Pairing of 16 active protons in the orbits above ²⁰⁸Pb: quasi-spin bounds

Above a frozen core, the model keeps five levels (h9/2, f7/2, i13/2, f5/2, p3/2) at ε = 0, 0.9, 1.6, 2.8, 3.1 MeV, with room for Ω = 5, 4, 7, 3, 2 time-reversed pairs. All 16 protons are paired (seniority 0). With p_j pairs in level j, and S₊ = Σ S_j₊ creating a pair in any state,
H = 1.8 p₂ + 3.2 p₃ + 5.6 p₄ + 6.2 p₅ − G S₊S₋, G = 0.4 MeV.
Bound the lowest energy E in this sector.

Bounds are rounded outwards (lower ones down, upper ones up), and the terms that go into them to the safe side. Gaps come from the printed numbers, unless stated otherwise.

The levels are quasi-spins 5/2, 2, 7/2, 3/2, 1, with S_j₊S_j₋ = p_j(Ω_j − p_j + 1). The Fermi sea p = (5, 3, 0, 0, 0) gives E ≤ 5.4 − 0.4·(5·1 + 3·2) = 1. The total quasi-spin is ≤ 21/2, so its Casimir gives S₊S₋ ≤ 8·14 = 112 and E ≥ 5.4 − 0.4·112 = −39.4. The state φ that attains 112 fills each level to 8/21, and has energy (8/21)·58.8 − 44.8 ≤ −22.40.

Cauchy–Schwarz. With weights w = 0.25, 0.21, 0.29, 0.15, 0.1 of sum 1, S₊S₋ ≤ Σ S_j₊S_j₋/w_j, so H ≥ Σ f_j(p_j) with convex f_j:
f₁ = −(0.4/0.25) p(6 − p), increments −8.00, −4.80, −1.60, 1.60, 4.80
f₂ = 1.8 p − (0.4/0.21) p(5 − p), increments −5.82, −2.01, 1.80, 5.61
f₃ = 3.2 p − (0.4/0.29) p(8 − p), increments −6.46, −3.70, −0.94, 1.82, 4.58, 7.34, 10.10
f₄ = 5.6 p − (0.4/0.15) p(4 − p), increments −2.40, 2.93, 8.27
f₅ = 6.2 p − (0.4/0.1) p(3 − p), increments −1.80, 6.20
The 8 smallest increments end at −1.80 (next: −1.60) and give p = (2, 2, 2, 1, 1), so E ≥ −12.8 − 7.829 − 10.152 − 2.4 − 1.8 ≥ −34.99.

Schur complement. The state φ draws 8 of 21 places without replacement, so its energy variance is (8·13/20)·[255.6/21 − (58.8/21)²] ≤ 22.524. Orthogonal to φ the quasi-spin is ≤ 19/2, so S₊S₋ ≤ 7·13 and H ≥ 5.4 − 0.4·91 = −31. The lower root of (−22.4 − E)(−31 − E) = 22.524 gives E ≥ −33.11.

Two-level pieces. Write H as a sum of four pieces, each with one step of the spectrum and a share of G, so that E is at least the sum of their minima. With q pairs above level k, a piece is tridiagonal in q, for two quasi-spins that Perron–Frobenius makes maximal.
k | piece | quasi-spins | q | lowest ≥
1 | 1.8 q − 0.132 S₊S₋ | 5/2, 8 | 3 to 8 | −4.980
2 | 1.4 q − 0.116 S₊S₋ | 9/2, 6 | 0 to 8 | −7.635
3 | 2.4 q − 0.14 S₊S₋ | 8, 5/2 | 0 to 5 | −12.678
4 | 0.6 q − 0.012 S₊S₋ | 19/2, 1 | 0 to 2 | −1.194
Piece 1 has diagonal (−0.804, −0.72, −0.108, 1.032, 2.7, 4.896) and off-diagonal −0.132·(√260, √480, √594, √560, √360). Shifted by 4.980, its pivots are 4.18, 3.18, 2.24, 1.39, 0.647, 0.18 > 0.
Piece 3 has diagonal (−10.08, −8.1, −5.56, −2.46, 1.2, 5.42) and off-diagonal −0.14·(√360, √560, √594, √480, √260). Shifted by 12.678, its pivots are 2.60, 1.86, 1.22, 0.702, 0.478, 7.4 > 0.
Piece 4 has diagonal (−1.152, −0.516, 0.168) and off-diagonal −0.012·(√192, √182). Shifted by 1.194, its pivots are 0.0420, 0.0197, 0.033 > 0.
Summing all four, E ≥ −26.49.

Barta. No off-diagonal element of H is positive, so E is at least the least local energy Hψ/ψ of any ψ > 0. With the amplitude Π x_j^p_j on each placement of the 8 pairs, Hψ/ψ = Σ 2ε_j p_j − G[8 + (Σ p_j/x_j)(Σ (Ω_j − p_j) x_j)]. For x = 1, 0.785, 0.663, 0.525, 0.496, the five lowest of the 254 fillings p and the highest are
(0, 0, 3, 3, 2): 38.8 − 0.4·(8 + 14.272·10.792) ≥ −26.01
(5, 3, 0, 0, 0): 5.4 − 0.4·(8 + 8.822·7.993) ≥ −26.01
(0, 1, 7, 0, 0): 24.2 − 0.4·(8 + 11.832·9.922) ≥ −25.96
(0, 0, 7, 1, 0): 28 − 0.4·(8 + 12.463·10.182) ≥ −25.96
(0, 0, 7, 0, 1): 28.6 − 0.4·(8 + 12.5742·10.211) ≥ −25.96
(4, 0, 0, 2, 2): 23.6 − 0.4·(8 + 11.8418·9.306) ≥ −23.68
So E ≥ −26.01.

The projected BCS state (S₁₊ + 0.8 S₂₊ + 0.67 S₃₊ + 0.51 S₄₊ + 0.48 S₅₊)⁸|0⟩/8! has a squared norm of about 1603, the t⁸ coefficient of (1 + t)⁵ (1 + 0.64 t)⁴ (1 + 0.4489 t)⁷ (1 + 0.2601 t)³ (1 + 0.2304 t)². It has ⟨p⟩ ≈ 2.75, 1.73, 2.41, 0.688, 0.415 and, from unrounded values, Σ 2ε_j⟨p_j⟩ ≤ 17.26386 and ⟨S₊S₋⟩ ≥ 105.68686, so E ≤ 17.26386 − 0.4·105.68686 ≤ −25.0108. Barta's least and greatest local energies Hψ/ψ for a converged ψ > 0 (254 components, 20 ms) give −25.0126 ≤ E ≤ −25.0125, with ⟨p⟩ ≈ 2.75, 1.72, 2.42, 0.690, 0.416. That upper bound is a gain of 26.0125 MeV on the sea, of which this projected state misses 0.0065%.

The column G = 0.4 gives the gap from each lower bound above to −25.0125, as a share of that gain. The other two use their own gains, and retuned, unrounded bounds.
method | G = 0.1 | G = 0.4 | G = 1.6 | time
Casimir | 515% | 55% | 11% | <1 ms
Cauchy–Schwarz | 114% | 38% | 32% | 60 ms
Schur | 472% | 31% | 0.41% | <1 ms
two-level pieces | 107% | 5.7% | 0.29% | 70 ms
Barta | 80% | 3.8% | 0.19% | 30 ms